Replacing the long-range repulsion in an acyclic C₁₂H₁₄ non-Kekulé diradical by a short-range lower bound

The molecule is C₁₂H₁₄, with the SMILES [CH2]C(=C)C(C([CH2])=C)=C(C=C)C=C. Its 12 carbons, numbered in that order, have one π orbital each, and the 11 bonds are 1–2–3, 4–5–6, 8–9–10, 11–12, 2–4, 4–8, 5–7 and 8–11. The Hamiltonian is H = −t Σ hᵢⱼ + U Σ nᵢ↑nᵢ↓ + Σ Vᵢⱼ(nᵢ − 1)(nⱼ − 1), where hᵢⱼ = Σσ (c†ᵢσ cⱼσ + h.c.) hops along a bond. Here t = 2.4 eV and U = 11.13 eV. The geometry is idealized as flat, with bonds of 1.4 Å and 120° angles; 1–2–4–5, 2–4–5–7, 2–4–8–9, 4–8–9–10 and 4–8–11–12 are trans. The last sum has each pair of atoms once. At r Å apart, Vᵢⱼ is the Mataga–Nishimoto form U/(1 + Ur/14.4) rounded to 0.01 eV, which at the shortest distances gives 5.35 eV at 1.40 Å, 3.87 eV at 2.425 Å and 3.52 eV at 2.80 Å.

E₀ is the lowest energy of this finite Pariser–Parr–Pople model with 12 π electrons. How much of the repulsion can a short-range model keep, while staying below it as an operator?

Bounds are rounded outwards (lower ones down, upper ones up), and the uniform repulsion W is rounded down. Errors come from the printed numbers.

Up to one-body terms the repulsion is ½Σᵢⱼ Vᵢⱼnᵢnⱼ, with Vᵢᵢ = U. Some of its rows are:
atom 1: 11.13, 5.35, 3.87, 3.87, 2.88, 2.62, 2.34, 3.52, 2.62, 2.27, 3.87, 2.88
atom 2: 5.35, 11.13, 5.35, 5.35, 3.87, 3.52, 2.88, 3.87, 2.88, 2.34, 3.52, 2.62
atom 3: 3.87, 5.35, 11.13, 3.87, 3.52, 3.87, 2.62, 2.88, 2.34, 1.95, 2.62, 2.09
atom 4: 3.87, 5.35, 3.87, 11.13, 5.35, 3.87, 3.87, 5.35, 3.87, 2.88, 3.87, 2.88
atom 8: 3.52, 3.87, 2.88, 5.35, 3.87, 2.88, 3.52, 11.13, 5.35, 3.87, 5.35, 3.87
atom 9: 2.62, 2.88, 2.34, 3.87, 3.52, 2.62, 3.87, 5.35, 11.13, 5.35, 3.87, 3.52

Put xᵢ = nᵢ − 1, so that Σxᵢ = 0; all eigenvalues below are on such neutral vectors. If V − W is positive semidefinite on them, dropping ½x·(V − W)x can only lower the energy. This is Onsager's argument, and it leaves the repulsion W and a one-body potential. The simpler model's ground state, tried in the full H, also gives an upper bound. A uniform on-site W can be as large as V's least eigenvalue, 4.515 eV, whose charge pattern is (0.09, −0.38, 0.10, 0.58, −0.38, 0.10, 0.09, −0.48, 0.22, −0.08, 0.22, −0.08). With W = 4.51 eV, the dropped term's mean in H's numerical ground state is spread over V's eigenvectors as follows.

eigenvalue v | ⟨x²⟩ along it | ½(v − 4.51)⟨x²⟩
4.515 | 0.5340 | 0.001
4.882 | 0.4525 | 0.084
5.056 | 0.4526 | 0.124
5.360 | 0.4721 | 0.201
6.218 | 0.3889 | 0.332
6.543 | 0.1960 | 0.199
7.212 | 0.1863 | 0.252
8.536 | 0.2207 | 0.444
8.571 | 0.0623 | 0.127
12.300 | 0.0507 | 0.197
14.778 | 0.0563 | 0.289

A small semidefinite program then chooses, for each of three ranges, a W that is positive semidefinite on neutral vectors and makes that mean nearly least, and V − W ⪰ 0 is checked exactly after rounding. The table has one entry of each symmetry class where some W isn't 0.

atom or pair | V | W on-site | W up to one bond | W up to two bonds
1 | 11.13 | 6.52 | 6.38 | 7.47
2 | 11.13 | 3.88 | 6.16 | 7.11
3 | 11.13 | 6.24 | 6.24 | 7.19
4 | 11.13 | 4.78 | 6.28 | 8.04
8 | 11.13 | 4.35 | 6.12 | 6.73
9 | 11.13 | 4.60 | 6.19 | 6.30
10 | 11.13 | 5.89 | 6.92 | 6.88
1–2 | 5.35 | 0 | 0.91 | 1.75
2–3 | 5.35 | 0 | 0.88 | 1.67
2–4 | 5.35 | 0 | 0.85 | 2.09
4–8 | 5.35 | 0 | 0.90 | 1.72
8–9 | 5.35 | 0 | 0.83 | 1.09
9–10 | 5.35 | 0 | 1.28 | 1.17
1–3 | 3.87 | 0 | 0 | 0.96
1–4 | 3.87 | 0 | 0 | 0.87
2–5 | 3.87 | 0 | 0 | 0.29
2–8 | 3.87 | 0 | 0 | 0.32
3–4 | 3.87 | 0 | 0 | 1.04
4–9 | 3.87 | 0 | 0 | 0.46
8–10 | 3.87 | 0 | 0 | 0.07
9–11 | 3.87 | 0 | 0 | 0.31

Each interacting model's energy is certified by Barta's inequality in Lieb's cone of spin-reflection-positive states, in about 6.6 s. The best determinant found, with Sᶻ = 1, gives −17.376 eV, which is 1.980 eV above the last row's upper bound. Errors are measured from that bound, as shares of this correlation energy.

W | largest eigenvalue of V − W | dropped term's mean in H's state | Σ⟨nᵢ↑nᵢ↓⟩ in the simpler model | E₀ ≥ | E₀ ≤ | lower bound's error
none (Hartree) | 14.78 | 9.178 | degenerate | −32.189 | – | 648%
uniform on-site | 10.27 | 2.250 | 1.83 | −21.918 | −18.979 | 129%
on-site | 9.54 | 1.448 | 1.70 | −20.969 | −19.158 | 81%
up to one bond | 6.98 | 0.834 | 1.64 | −20.246 | −19.293 | 45%
up to two bonds | 5.73 | 0.534 | 1.60 | −19.918 | −19.326 | 28%
all of V | 0.00 | 0.000 | 1.54 | −19.357 | −19.356 | –

Cutting V off in the fluctuations x, while keeping the one-body potential, isn't safe. Taking U alone or U and the bonds' Vᵢⱼ as W leaves least eigenvalues of −6.62 and −8.69 eV in V − W, and gives energies of about −13.285 and −19.348 eV, both above E₀.